How much charge puts NB¹¹⁺'s 4fφ level at −3.125?

An electron in ℝ³ has H = −½Δ − λ(7/r_A + 5/r_B) in atomic units, with A and B fixed 0.6 apart. 4fφ is the lowest level with axial angular momentum 3. We enclose the coupling λ at which its energy is −3.125.

Bounds are rounded outwards (lower ones down, upper ones up), and the denominator ⟨P·WP⟩ is rounded down. Gaps come from the printed bounds.

Put ξ = (r_A+r_B)/0.6, η = (r_B−r_A)/0.6 and ψ = (x+iy)³e^(−0.75ξ)P(ξ,η), with AB along z. Times 2r_Ar_B, the equation becomes LP = λWP, with W = 7.2ξ + 1.2η ≥ 6 and
LP = −(ξ²−1)(P_ξξ − 1.5P_ξ) − 8ξ(P_ξ − 0.75P) − (1−η²)(P_ηη − 0.5625P) + 8ηP_η.
L is symmetric for the weight [(ξ²−1)(1−η²)]³e^(−1.5ξ), under which ξ and η are independent, with ⟨ξ⟩ = 2147/435, ⟨ξ²⟩ = 35657/1305, ⟨ξ³⟩ = 73171/435, ⟨ξ⁴⟩ = 1490489/1305, ⟨η²⟩ = 1/9, ⟨η⁴⟩ = 1/33, ⟨η⁶⟩ = 5/429 and ⟨η⁸⟩ = 7/1287.

λ is the lowest eigenvalue of this problem, and Temple's bound needs a floor ρ under the second. The values of 1/λ are the eigenvalues of the attraction relative to −½Δ + 3.125. For one charge Z they are (2/5)Z times 1/4 (once), 1/5, 1/6, …, from hydrogen's levels at m = 3. By Weyl's inequality, the sum's second is at most A's second plus B's first. So 1/λ₂ ≤ (14/5)(1/5) + (2)(1/4), and ρ = 50/53 will do. Adding the two top ones already gives λ ≥ 5/6.

L acts as
L(1) = 0.5625 + 6ξ − 0.5625η²,
L(η) = 8.5625η + 6ξη − 0.5625η³,
L(ξ) = −1.5 − 7.4375ξ + 7.5ξ² − 0.5625ξη²,
L(η²) = −2 + 18.5625η² + 6ξη² − 0.5625η⁴,
so P = 58 + ξ + 8η + 2η² has LP = 27.125 + 340.5625ξ + 68.5η + 7.5ξ² + 48ξη + 4.5η² + 11.4375ξη² − 4.5η³ − 1.125η⁴ and WP = 417.6ξ + 69.6η + 7.2ξ² + 58.8ξη + 9.6η² + 14.4ξη² + 2.4η³.
Then ⟨P·LP⟩/⟨P·WP⟩ ≈ 122778.4/144972.4, the mean, is between 0.8469 and 0.84691, so λ ≤ 0.84691. The residual f = LP − 0.85WP is
27.125 − 14.3975ξ + 9.34η + 1.38ξ² − 1.98ξη − 3.66η² − 0.8025ξη² − 6.54η³ − 1.125η⁴.
Averaged over η, f² is about 718.85 − 776.34ξ + 283.96ξ² − 39.983ξ³ + 1.9044ξ⁴, and its exact coefficients give ⟨f²⟩ ≤ 95.5. The variance is at most ⟨f²/W⟩/⟨P·WP⟩, and W ≥ 6 puts that under 95.5/(6×144972.4) ≤ 0.000110. Temple's bound, mean − variance/(ρ − mean), is λ ≥ 0.8469 − 0.000110/(50/53 − 0.84691) ≥ 0.8457.

Goerisch's device recovers what W ≥ 6 wastes: for any polynomial w, ⟨f²/W⟩ ≤ 2⟨fw⟩ − ⟨Ww²⟩ + ⟨(f−Ww)²⟩/6. From 16.0 at w = 0, the best w of degrees (0,1) in ξ and η gives 10.9 (λ ≥ 0.84612), (1,2) gives 4.32 (λ ≥ 0.84659), (1,4) gives 4.30 (λ ≥ 0.84659), (2,6) gives 2.91 (λ ≥ 0.84669) and (4,8) gives 2.51 (λ ≥ 0.84672).

At w = 0, dropping any term but the 58 from 58 + ξ + 8η + 2η² leaves [0.8407, 0.8474] without 8η, [0.8443, 0.8470] without ξ and [0.8453, 0.8470] without 2η².

Lehmann's method maximizes Temple's bound over all P of given degrees in ξ and η, still with ρ = 50/53. The small w has the same degrees as P, and the large w, which the gap refers to, one more in ξ and two more in η. Each row raises whichever degree turns out to help more.
degrees | λ ≥ (small w) | λ ≥ (large w) | λ ≤ | gap/λ | time
(0,0) | 0.8402 | 0.8457 | 0.8475 | 0.21% | 1 ms
(0,1) | 0.84536 | 0.84648 | 0.84700 | 0.061% | 2 ms
(1,1) | 0.84632 | 0.84675 | 0.84691 | 0.019% | 4 ms
(1,2) | 0.846708 | 0.846816 | 0.846892 | 0.0090% | 7 ms
(2,2) | 0.846843 | 0.846866 | 0.846885 | 0.0022% | 20 ms
(3,2) | 0.8468713 | 0.8468782 | 0.8468838 | 0.00066% | 30 ms
(4,2) | 0.8468784 | 0.8468815 | 0.8468836 | 0.00025% | 40 ms
(5,2) | 0.84688044 | 0.84688254 | 0.84688352 | 0.00012% | 70 ms

By scaling, charges 7 and 5 at the distance 0.6λ have the energy (−3.125)/λ². By the virial theorem, distance times energy falls as they part, so NB¹¹⁺ at 0.6 has 4fφ below (−3.125)/0.846884 ≤ −3.689.